Ising model on the bcc lattice, with J₁, J₂, J₃, J₄ and h

The infinite bcc lattice consists of the integer points (x, y, z) with all three coordinates even or all odd, with metric R² = x² + y² + z². Each site has a spin σ = ±1, and H = Σ J σᵢσⱼ − Σ h σᵢ, counting each pair once, with couplings labelled by symmetry class.

class | R² | example | pairs per site
1 | 3 | (0,0,0) to (1,1,1) | 4
2 | 4 | (0,0,0) to (2,0,0) | 3
3 | 8 | (0,0,0) to (2,2,0) | 6
4 | 11 | (0,0,0) to (3,1,1) | 12

Bound the ground-state energy per site, E₀, for (J₁, J₂, J₃, J₄, h) = (8, 4, 3, 1, 30) and (4, 2, 1, −1, 17).

With spatial averages M = ⟨σ⟩ and C = ⟨σᵢσⱼ⟩, the energy per site is E = 4J₁C₁ + 3J₂C₂ + 6J₃C₃ + 12J₄C₄ − hM. An inequality that holds in every state of a small cluster can be averaged over all the cluster's symmetry images. That makes it a linear constraint on these moments in any configuration, periodic or not. Below, a, b, c, … are the values on a cluster's sites, in order, and brackets give the classes of their pairs. Each step adds a constraint that the last optimum violates, and minimizes E again. The steps were picked from a wider search, with the final certificate known.

For (8, 4, 3, 1, 30), E = −30M + 32C₁ + 12C₂ + 18C₃ + 12C₄. Term by term, E ≥ −104 at the moments (M, C₁, C₂, C₃, C₄) = (1, −1, −1, −1, −1).
On the pair a (0,0,0), b (1,1,1) [in class 1], L₁ = ⟨(1−a)(1−b)⟩ = 1 − 2M + C₁ ≥ 0. It was −2 at the last optimum; now linear programming gives E ≥ −74 at (0, −1, −1, −1, −1).
On the rhombus a (1,−1,−1), b (0,0,0), c (2,0,0), d (1,1,1) [ab, ac, bd, cd in class 1; bc in 2; ad in 3], ⟨(a+b+c+d−1)²⟩ = 5 − 8M + 8C₁ + 2C₂ + 2C₃ ≥ 1, as the sum is odd, so L₂ = 2 − 4M + 4C₁ + C₂ + C₃ ≥ 0. It was −4; now E ≥ −44 at (−1, −1, −1, −1, −1).
On the octahedron a (1,1,−1), b (2,0,0), c (0,2,0), d (1,−1,1), e (−1,1,1), f (0,0,2) [ab, ac, bd, ce, df, ef in 1; ad, ae, bc, bf, cf, de in 3; af, be, cd in 4], ⟨(a+b+c+d+e+f−1)²⟩ = 7 − 12M + 12C₁ + 12C₃ + 6C₄ ≥ 1, so L₃ = 1 − 2M + 2C₁ + 2C₃ + C₄ ≥ 0. It was −2; now E ≥ −30 at (−2/3, −1, −1, 1/3, −1).
On a (0,0,0), b (2,0,0), c (0,2,0), d (2,2,0), e (−1,1,1), f (1,1,1), g (1,1,3) [ae, af, bf, ce, cf, df in 1; ab, ac, bd, cd, ef, fg in 2; ad, bc, eg in 3; ag, be, bg, cg, de, dg in 4], ⟨(a+b+c+d+e+f+g−2)²⟩ = 11 − 28M + 12C₁ + 12C₂ + 6C₃ + 12C₄ ≥ 1, so L₄ = 5 − 14M + 6C₁ + 6C₂ + 3C₃ + 6C₄ ≥ 0. It was −8/3; now E ≥ −530/19 at (−14/19, −1, −1, 1/19, −11/19).
On a (−1,1,−1), b (1,1,−1), c (0,0,0), d (2,0,0), e (0,2,0), f (2,2,0), g (−1,1,1), k (1,1,1) [ac, ae, bc, bd, be, bf, cg, ck, dk, eg, ek, fk in 1; ab, ag, bk, cd, ce, df, ef, gk in 2; ak, bg, cf, de in 3; ad, af, dg, fg in 4], ⟨(a+b+c+d+e+f+g+k−1)²⟩ = 9 − 16M + 24C₁ + 16C₂ + 8C₃ + 8C₄ ≥ 1, so L₅ = 1 − 2M + 3C₁ + 2C₂ + C₃ + C₄ ≥ 0. It was −58/19; now E ≥ −29/2 at (1/4, −1/2, 1/2, 1/2, −1/2).
The certificate is E + 29/2 = (3/4)L₁ + L₂ + (23/4)L₃ + (1/4)L₄ + (19/4)L₅, in which no term is negative. From above, a search of periodic cells suggests σ = −1 only at (0,0,0), (2,0,0), (0,2,0), with periods (2,2,2), (2,−2,2), (−2,2,2) (8-site cell). Per cell 24 of 32, 6 of 24, 12 of 48 and 72 of 96 pairs are antiparallel, which matches the optimum, so E₀ = −29/2.
Relative to the ordering energy (a uniformly random configuration’s energy minus this one’s), 29/2, the gap went 617%, 410%, 203%, 107%, 92%, 0, and dropping one constraint reopens it to 0.66% (L₁), 4.4% (L₂), 103% (L₃), 10% (L₄) or 92% (L₅). As C₂ = 1/2 − (35/12)L₁ + (4/3)L₂ − (7/12)L₃ + (1/4)L₄ − (11/12)L₅, any configuration within ε of E₀ has 1/2 − (35/9)ε ≤ C₂ ≤ 1/2 + (4/3)ε.

For (4, 2, 1, −1, 17), E = −17M + 16C₁ + 6C₂ + 6C₃ − 12C₄. With L₁ to L₅, E ≥ −1103/47 at (23/47, 17/47, −29/47, −41/47, 1).
On a (0,0,0), b (2,0,0), c (0,2,0), d (2,2,0), e (1,1,1), f (1,1,3) [ae, be, ce, de in 1; ab, ac, bd, cd, ef in 2; ad, bc in 3; af, bf, cf, df in 4], ⟨(a+b+c+d+e−f−1)²⟩ = 7 − 8M + 8C₁ + 6C₂ + 4C₃ − 8C₄ ≥ 1, so L₆ = 3 − 4M + 4C₁ + 3C₂ + 2C₃ − 4C₄ ≥ 0. It was −240/47; now E ≥ −16 at (0, −1, 1, 1, 1).
On a (0,0,0), b (0,2,0), c (−3,1,1), d (−1,1,1), e (1,1,1), f (3,1,1), g (0,0,2), k (0,2,2), add these lines, whose means follow the arrows:
  c + f − 2(a + b + g + k) − 3(d + e) → −12M
  2(ad + ae + bd + be + dg + dk + eg + ek) → 16C₁
  2(ab + ag + bk + de + gk) − 3(cd + ef) → 4C₂
  2(ak + bg) → 4C₃
  −2(ac + af + bc + bf + cg + ck + fg + fk) → −16C₄
Over 2⁸ states the least sum is −12, so L₇ = 3 − 3M + 4C₁ + C₂ + C₃ − 4C₄ ≥ 0. It was −3; now E ≥ −13 at (1, 1, 1, −1, 1).
On a cluster of 16 sites, optimized weights (not listed), checked on all 2¹⁶ states, give L₈ = 106 − 175M + 140C₁ + 57C₂ + 72C₃ − 96C₄ ≥ 0. It was −40; now E ≥ −561/47 at (58/141, −25/141, 8/141, 14/47, 199/564).
On a (1,1,−1), b (0,0,0), c (2,0,0), d (0,2,0), e (2,2,0), f (1,1,1), g (1,1,3), add:
  g − 2(b + c + d + e + f) − 3a → −12M
  ab + ac + ad + ae + bf + cf + df + ef → 8C₁
  af + bc + bd + ce + de − fg → 4C₂
  be + cd → 2C₃
  −(bg + cg + dg + eg) → −4C₄
Over 2⁷ states the least sum is −6, so L₉ = 3 − 6M + 4C₁ + 2C₂ + C₃ − 2C₄ ≥ 0. It was −133/282; now E ≥ −47/4 at (1/4, −9/32, 1/8, 0, 5/16).
On a (1,1,−1), b (0,0,0), c (2,0,0), d (0,2,0), e (2,2,0), f (1,−1,1), g (−1,1,1), k (1,1,1), l (3,1,1), m (1,3,1), o (0,0,2), p (2,0,2), r (0,2,2), s (2,2,2), t (1,1,3), add:
  −5(b + c + d + e + o + p + r + s) − 6(a + f + g + l + m + t) − 12k → −88M
  2(ab + ac + ad + ae + bf + bg + bk + cf + ck + cl + dg + dk + dm + ek + el + em + fo + fp + go + gr + ko + kp + kr + ks + lp + ls + mr + ms + ot + pt + rt + st) → 64C₁
  2(ak + fk + gk + kl + km + kt) + bc + bd + bo + ce + cp + de + dr + es + op + or + ps + rs → 24C₂
  af + ag + al + am + fg + fl + ft + gm + gt + lm + lt + mt → 12C₃
Over 2¹⁵ states the least sum is −36, so L₁₀ = 9 − 22M + 16C₁ + 6C₂ + 3C₃ ≥ 0. It was −1/4; now E ≥ −973/83 at (113/415, −397/1660, 56/415, 1/415, 283/830).
The certificate is E + 973/83 = (27/83)L₆ + (123/83)L₇ + (4/83)L₈ + (6/83)L₉ + (9/83)L₁₀. Take σ = −1 only where x − 4y + z ≡ 0, 2 mod 12 (6-site cell). Per cell 14 of 24, 8 of 18, 16 of 36 and 24 of 72 pairs are antiparallel, and the moments are (1/3, −1/6, 1/9, 1/9, 1/3), so −973/83 ≤ E₀ ≤ −11. The gap, (27/83)·(2/9) + (123/83)·(2/9) + (4/83)·(20/3) = 60/83, comes from L₆ = 2/9, L₇ = 2/9 and L₈ = 20/3. The search did not close it.
Relative to the ordering energy, 11, the gap went 113%, 45%, 18%, 8.5%, 6.8%, 6.6%, and dropping one constraint widens it to 8.7% (L₆), 45% (L₇), 18% (L₈), 6.9% (L₉) or 6.8% (L₁₀). The simpler choice of σ = −1 only where 3x − z ≡ 0 mod 8 (4-site cell) has moments (1/2, 0, 1/3, 1/6, 1/3), so the certificate's nonzero terms are L₆ = 1, L₇ = 2/3, L₈ = 35/2, L₉ = 1/6 and L₁₀ = 1/2, and it lies (27/83)·1 + (123/83)·(2/3) + (4/83)·(35/2) + (6/83)·(1/6) + (9/83)·(1/2) = 369/166 above the lower bound.

The searches whose results were kept took 3 s.